Bose–Hubbard model on the hyperkagome lattice at fixed chemical potential: moment bootstrap

Each site of the infinite hyperkagome lattice (corner-sharing triangles in three dimensions) holds any number of bosons, n = b†b. A site has 4 neighbours.
H = −Σ_⟨ij⟩ (b_i†b_j + h.c.) + 10 Σ n_i(n_i − 1) − 8 Σ n_i.
Bound e, the lowest energy per site over all particle numbers.

Bounds and proved ranges are rounded outwards (lower ends down, upper ends up). Gaps come from the rounded bounds.

For a first lower bound, dropping (b_i − b_j)†(b_i − b_j) ≥ 0 from every bond leaves 10n(n − 1) − 12n on each site. For n = 0, 1, 2, … this convex function starts 0, −12, −4, 24, so e ≥ −12.

Trial states give the upper bounds −8.067 from a mean-field product with ⟨n⟩ = 1.00 and |⟨b⟩| = 0.47; −8.232 from a product of clusters of 3 sites. A pair gas starts from n = 1 everywhere, with energy −8. Exciting a bond to the normalized first-order correction to its two sites costs Δ = 20, with matrix element τ = 2. Let ψ be the square root of a distribution that excites disjoint bonds with weight y² each, y = 0.094. As ψ ≥ 0 and no off-diagonal element of H is positive, other hops can be dropped, and a bond that is excited with probability w adds at most w(Δ − 2τ/y). The monomer–dimer recursion gives w ≥ 0.008325. With 2 bonds per site that adds at most −0.375, so e ≤ −8.375.

The bootstrap works with the moments of a large periodic lattice's ground state, which stays a ground state when averaged over the space group, complex conjugation and the global phase. Let 1 be a neighbour of site 0, and average over the choices. Then
e = −8⟨n⟩ + 10⟨b†²b²⟩ − 4⟨b₀†b₁⟩.
Minimizing this under constraints that the ground state obeys gives a lower bound. For any operators O, the matrix ⟨O†O′⟩ is positive (positivity), and ⟨[H, O]⟩ = 0 (stationarity). As no O can lower the energy, the matrix G(O, O′) = ½⟨O†[H, O′] + O′†[H, O]⟩ is positive too (stability). For example,
G(b, b) = 8⟨n⟩ − 20⟨b†²b²⟩ + 4⟨b₀†b₁⟩
G(b†, b†) = −8 + 32⟨n⟩ + 20⟨b†²b²⟩ − 4⟨b₀†b₁⟩
G(n, n) = 4⟨b₀†b₁⟩
G(b², b²) = −4⟨b†²b²⟩ − 40⟨b†³b³⟩ + 8⟨b₀†²b₀b₁⟩
G(b†b², b†b²) = −12⟨b†²b²⟩ − 52⟨b†³b³⟩ − 20⟨b†⁴b⁴⟩ + 8⟨b₀†²b₀b₁⟩ + 4⟨b₀†³b₀²b₁⟩
G(b†², b†²) = 8 + 256⟨n⟩ + 244⟨b†²b²⟩ + 40⟨b†³b³⟩ − 16⟨b₀†b₁⟩ − 8⟨b₀†²b₀b₁⟩
G(b, b†b²) = −12⟨b†²b²⟩ − 20⟨b†³b³⟩ + 4⟨b₀†²b₀b₁⟩

The first rung is positivity for the operators 1, b₀², b₀³, and b, b† and n on site 0 and its 4 neighbours. Later rungs add stationarity and stability, which grow with the moments in use, and these groups of operators with their adjoints (not counting any that the first rung has):
hops (8 operators): b_i†b_j, n_j on bonds at site 0
far (48 operators): b within three steps
two-step (28 operators): b_i†b_k for two-step paths that contain site 0, other than the hops
cubics (42 operators): b_i, n_i b_i, n_i b_j, b_i†b_j² on the hops' bonds
pairs (17 operators): b_i², b_i b_j there
quartics (25 operators): b_i†²b_i², b_i†²b_i b_j, n_i n_j there
integers: ⟨O†(n₀ − m)(n₀ − m − 1)O′⟩ is positive, for m = 0…3 and O of degree 2 or less
Each dual certificate is checked in interval arithmetic. Its residual is controlled by a priori bounds ⟨b†ᵏbᵏ⟩ ≤ 1.6, 0.97, 0.32, 0.17, … for k = 1, 2, …, which follow from G(bᵏ, bᵏ) ≥ 0.

Each row keeps the earlier constraints. Where there was a choice, the first column shows the gap that each candidate would leave, and the best was taken. Gaps to −8.375 are relative to the size of the best trial state's retained hopping energy, which is 0.709.
gap if added | added | moments | largest matrix | e ≥ | gap | seconds (other candidates excluded)
– | first rung | 9 | 6 | −12.101 | 526% | 0.02
– | stationarity and stability | 15 | 6 | −12.101 | 526% | 0.03
hops 79%, far 526%, two-step 184%, cubics 84%, pairs 526%, quartics 419%, integers 511% | hops | 58 | 14 | −8.936 | 79% | 0.06
far 79%, two-step 56%, cubics 57%, pairs 70%, quartics 52%, integers 79% | quartics | 154 | 39 | −8.743 | 52% | 0.1
far 52%, two-step 42%, cubics 44%, pairs 49%, integers 47% | two-step | 370 | 67 | −8.671 | 42% | 0.5
far 41%, cubics 33%, pairs 36%, integers 35% | cubics | 511 | 67 | −8.607 | 33% | 0.7
far 24%, pairs 32%, integers 31% | far | 1022 | 67 | −8.545 | 24% | 4
pairs 22%, integers 22% | integers | 1035 | 67 | −8.530 | 22% | 4
– | pairs | 1035 | 67 | −8.529 | 22% | 4
The last rung has 125 stationarity equations. Its gap is 64% without stability, 39%* without quartics, 33% without cubics, 31% without far, 30% without hops, 26% without two-step and still 22% without any one of stationarity, integers or pairs. An asterisk means that the solver stalled short of the optimum, and the entry is the best that was certified with those constraints or some of them.

Some optimal moments of the first and last rungs follow. They are uncertified, and quantities at an optimum use their unrounded values. Extremizing a moment on the last rung, with the energy held below the best trial state's, proves a range for it. A dash marks a first-rung moment that isn't in e, or a range that wasn't calculated.
moment | first rung | last rung | proved range
⟨n⟩ | 1.100 | 1.004 | 0.953 to 1.041
⟨b†²b²⟩ | 0.11 | 0.08 | 0.03 to 0.15
⟨b₀†b₁⟩ | 1.10 | 0.33 | 0.18 to 0.44
⟨n₀n₁⟩ | – | 0.991 | –
⟨b†³b³⟩ | – | 0.002 | –
At the last optimum, G(b, b†b²)² ≤ G(b, b) G(b†b², b†b²) reads 0.289² ≤ 7.69 × 0.431. The bounds leave open whether the density is exactly 1. In all, −8.529 ≤ e ≤ −8.375. Fitted to the last rung's moments, the operator A ≈ b₀ + 8.42n₀b₀ − 0.83 Σ_j b_j − 0.012n₀ Σ_j b_j − 0.79 Σ_j n_j b_j has ⟨A†A⟩ = 0.011 before rounding, against 1.0 for its first term alone, so its square is a nearly tight constraint.

With stationarity, stability, hops, quartics and two-step added, at other chemical potentials:
coefficient of Σ n | e ≥ | trial state's e | ⟨n⟩
2 | −0.49 | −0.35 | 0.19 to 0.53
−3 | −3.88 | −3.46 | 0.63 to 1.02
−13 | −13.87 | −13.46 | 0.95 to 1.38
−18 | −20.52 | −19.96 | 1.22 to 1.72